Bounds on the magnetization curve of the mixed-spin (1, 1/2) Heisenberg antiferromagnet on a modulated simple cubic lattice, J = (1, 1, 1/2, 2/3)

Spins 1 (A and C sites) and 1/2 (B sites) sit on an infinite simple cubic lattice with a periodic pattern of couplings. Its 3D cell has six sites (A1, A2, B1, B2, C1, C2), and A2(−1,0,0) is A2 shifted by (−1,0,0) cells. Each cell's 18 bonds form four symmetry classes:
class 1, J₁ = 1: A1–A2, A1–A2(−1,0,0), A1–A2(0,−1,0) (making sheets)
class 2, J₂ = 1: B1–C1, B1–C1(−1,0,0), B1–C1(−1,1,0), B2–C2(0,0,1), B2–C2(−1,0,1), B2–C2(0,−1,1) (making sheets)
class 3, J₃ = 1/2: A1–B1, A1–B1(−1,0,0), A1–B1(−1,1,0), A2–B2, A2–B2(0,1,0), A2–B2(−1,1,0) (making sheets)
class 4, J₄ = 2/3: C1–C2, C1–C2(0,−1,0), C1–C2(1,−1,0) (making sheets)
H = Σ J Sᵢ·Sⱼ − h Σ Sᶻᵢ counts each bond once, with ħ = 1. Bound the ground-state energy per site e at every h ≥ 0, and the field h* at which all spins become polarized.

Decimal bounds and ranges are rounded outwards (lower ends down, upper ends up). Gaps and the trial energy's size come from the rounded bounds.

Let c₁, c₂, c₃, c₄ be the mean of ⟨S·S⟩ over each class, and m that of ⟨Sᶻ⟩, which by site letter is m = (1/3)m(A) + (1/3)m(B) + (1/3)m(C). Then e = (1/2)c₁ + c₂ + (1/2)c₃ + (1/3)c₄ − hm. A piece with total spin T has Tᶻ ≤ T, so any rising line under its levels, plotted against T, is an operator inequality in Tᶻ. Averaged over the piece's symmetry copies, it holds for these means in any state. S₁, S₂, … are a piece's spins as listed, and a sum of spins shares its letter with its quantum number.

The bond A1–A2 has levels −2, −1, 1 at T = 0, 1, 2, so c₁ ≥ max[−2, 2m(A) − 2, 4m(A) − 3].
The bond B1–C1 has levels −1, 1/2 at T = 1/2, 3/2, so c₂ ≥ max[−1, (3/2)m(B) + (3/2)m(C) − 7/4].
The bond B1–A1 likewise gives c₃ ≥ max[−1, (3/2)m(A) + (3/2)m(B) − 7/4].
The bond C1–C2 likewise gives c₄ ≥ max[−2, 2m(C) − 2, 4m(C) − 3].
(a) On the square {B2, A1, A2, A2(0,−1,0)} (opposite corners first), K = S₁+S₂, L = S₃+S₄ and T = K+L give K·L = (1/2)T(T+1) − (1/2)L(L+1) − (1/2)K(K+1). Its lowest level for each T is −9/2, −3, −1/2, 3 at T = 1/2, 3/2, 5/2, 7/2, and Tᶻ averages to 3m(A) + m(B). So
  2c₁ + 2c₃ ≥ max[−9/2, (9/2)m(A) + (3/2)m(B) − 21/4, (15/2)m(A) + (5/2)m(B) − 27/4, (21/2)m(A) + (7/2)m(B) − 37/4].
(b) On the four-arm star {C1, B1, B1(1,0,0), B1(1,−1,0), C2}, K = S₂+S₃+S₄+S₅ and T = S₁+K give S₁·K = (1/2)T(T+1) − (1/2)K(K+1) − 1. Its lowest level for each T is −5/2, −7/2, −1, 5/2 at T = 1/2, 3/2, 5/2, 7/2, and Tᶻ averages to 3m(B) + 2m(C). So
  3c₂ + c₄ ≥ max[−7/2, (15/2)m(B) + 5m(C) − 29/4, (21/2)m(B) + 7m(C) − 39/4].
(c) The square {B1, C2, C1, C1(−1,1,0)} (opposite corners first) has the levels of (a), and Tᶻ averages to m(B) + 3m(C). So
  2c₂ + 2c₄ ≥ max[−9/2, (3/2)m(B) + (9/2)m(C) − 21/4, (5/2)m(B) + (15/2)m(C) − 27/4, (7/2)m(B) + (21/2)m(C) − 37/4].
(d) On the six-arm star {A1, B1, B1(−1,0,0), B1(−1,1,0), A2, A2(−1,0,0), A2(0,−1,0)}, K = S₂+…+S₇ and T = S₁+K give S₁·K = (1/2)T(T+1) − (1/2)K(K+1) − 1. Its lowest level for each T is −5/2, −7/2, −9/2, −11/2, −1, 9/2 at T = 1/2, 3/2, 5/2, 7/2, 9/2, 11/2, and Tᶻ averages to 4m(A) + 3m(B). So
  3c₁ + 3c₃ ≥ max[−11/2, 18m(A) + (27/2)m(B) − 85/4, 22m(A) + (33/2)m(B) − 103/4].

Minimizing e under these, with c₁ ≤ 1, c₂ ≤ 1/2, c₃ ≤ 1/2, c₄ ≤ 1, |m(A)| ≤ 1, |m(B)| ≤ 1/2 and |m(C)| ≤ 1, gives a broken line:
h | optimal c₁, c₂, c₃, c₄ | optimal m(A), m(B), m(C) | e ≥
0 to 27/8 | −5/6, −1, −1, −1/2 | 19/54, 0, 1/2 | −25/12 − (23/81)h
27/8 to 45/8 | −1/2, −1, −1, −1/2 | 1/2, 0, 1/2 | −23/12 − (1/3)h
45/8 to 129/22 | 1/7, −1, −4/7, −1/2 | 11/14, 0, 1/2 | −29/21 − (3/7)h
129/22 to 6 | 0, −3/4, −1/4, −3/4 | 3/4, 1/4, 5/12 | −9/8 − (17/36)h
6 to 705/106 | −7/92, −31/46, −4/23, −19/23 | 50/69, 15/46, 9/23 | −593/552 − (199/414)h
705/106 to 987/146 | −35/188, −19/94, −3/47, −37/94 | 97/141, 41/94, 28/47 | −11/24 − (485/846)h
987/146 to 63/8 | −27/148, −5/74, −5/74, −27/148 | 51/74, 16/37, 51/74 | −75/296 − (67/111)h
63/8 to 266/33 | 27/37, −5/74, 11/37, −27/148 | 69/74, 16/37, 51/74 | 57/148 − (76/111)h
above 266/33 | 1, 1/2, 1/2, 1 | 1, 1/2, 1 | 19/12 − (5/6)h
As e is concave in h, and its slope is at least −5/6, only the corners need proof, each by a positive combination of the inequalities. For example:
  h = 0: e = (1/3)(3c₂ + c₄) + (1/2)(c₁ + c₃) ≥ −7/6 − 11/12 = −25/12
  h = 6: e = (1/3)(2c₂ − 3m(B) − 3m(C)) + (5/48)(4c₁ + 4c₃ − 15m(A) − 5m(B)) + (1/48)(4c₁ + 4c₃ − 21m(A) − 7m(B)) + (1/24)(4c₂ + 4c₄ − 3m(B) − 9m(C)) + (1/24)(4c₂ + 4c₄ − 5m(B) − 15m(C)) ≥ −7/6 − 45/32 − 37/96 − 7/16 − 9/16 = −95/24
  h = 266/33: e = (49/198)(c₁ − 4m(A)) + (28/99)(2c₂ − 3m(B) − 3m(C)) + (49/396)(2c₃ − 3m(A) − 3m(B)) + (25/396)(4c₁ + 4c₃ − 21m(A) − 7m(B)) + (5/198)(6c₂ + 2c₄ − 21m(B) − 14m(C)) + (7/99)(4c₂ + 4c₄ − 7m(B) − 21m(C)) ≥ −49/66 − 98/99 − 343/792 − 925/792 − 65/132 − 259/198 = −2033/396

Trial states give upper bounds. In the cone state the spins have azimuth 0° at A1, 180° at A2, 180° at B1, 0° at B2, 0° at C1, 180° at C2 in every cell, and one polar angle θ. So e ≤ −(19/12) sin²θ + (19/12) cos²θ − (5/6)h cos θ, which is least at cos θ = (5/38)h, up to 1.
State 1 has A1, B2 and C1 down and the rest up: c₁ = −1, c₂ = −1/2, c₃ = −1/2, c₄ = −1 and m = 0, so e ≤ −19/12.
State 2 has all spins up: c₁ = 1, c₂ = 1/2, c₃ = 1/2, c₄ = 1 and m = 5/6, so e ≤ 19/12 − (5/6)h.

The pieces are added one at a time below. Gaps are relative to 1.5833, the size of the trial energy at h = 0. The last column is what the inequalities allow once e is at most the trial energy, before that is rounded.
h | e ≥ from bonds | with (a) | with (b) | with (c) | with (d) | e ≤ | gap | m over its saturated value
0 | −3.1667 | −2.7917 | −2.2917 | −2.2917 | −2.0834 | −1.5833 (state 1) | 32% | ≤ 0.48
2 | −3.5000 | −3.1250 | −2.7855 | −2.7362 | −2.6513 | −1.8026 (cone) | 54% | ≤ 0.64
4 | −3.8334 | −3.5278 | −3.3488 | −3.2500 | −3.2500 | −2.4605 (cone) | 50% | 0.11 to 0.79
6 | −4.3334 | −4.1250 | −4.1032 | −3.9584 | −3.9584 | −3.5570 (cone) | 25% | 0.29 to 0.92
8 | −5.2084 | −5.1667 | −5.1137 | −5.0924 | −5.0924 | −5.0833 (state 2) | 0.57% | 0.73 to 1.00

Above h = 266/33 the lower bound equals the polarized state's energy, so h* ≤ 266/33. The cone is lower than that state up to h = 38/5. Small tilts εu, with u = −2, 2, 3, −3, −2, 2 on A1, A2, B1, B2, C1, C2, do better. As Σ(uᵢ − uⱼ)² is 48, 150, 150 and 48 by class, they change a cell's energy by ε²/2 times hΣSᵢuᵢ² − ΣJSᵢSⱼ(uᵢ − uⱼ)² = 25h − 385/2, which is negative for h < 77/10. So 7.700 ≤ h* ≤ 8.061.